Bound states of a waveguide link with two leads

← A
· ↓

The lettered column is 2 wide, and the row is 1 high. Each arrow continues its row or column to infinity. With hard walls, bound the eigenvalues λₙ of −∇² below the continuum.

Bounds are rounded outwards (lower ones down, upper ones up).

The leads are 1 and 2 wide, so the continuum's edge is π²/4 = 2.467401. Cutting off the leads and separating these pieces, with Neumann conditions on all sides that aren't entirely wall, can only lower any level that lies below the edge:

piece | size | hard on | levels/π²
A | 2×1 | right, top | too high: (1/4)² + (1/2)² = 5/16

No value is below 1/4, which already rules out such a level.

Cut each lead off. A hard wall at the cut raises the levels. A Robin wall with the coefficient κ = √(t − ε), where t is that lead's threshold, can only lower any level that lies below the energy ε. With ε at the edge, finite elements (Lehmann–Goerisch from below, Ritz from above) bracket the count:

lead kept, in widths | Robin levels ≥ | hard levels ≤ | count | time
0 | 4.267 | 12.35 | 0 | 0.2 s
1/2 | 3.013 | 4.723 | 0 | 0.3 s
3/2 | 2.611 | 3.048 | 0 | 0.2 s

So no level lies below the edge.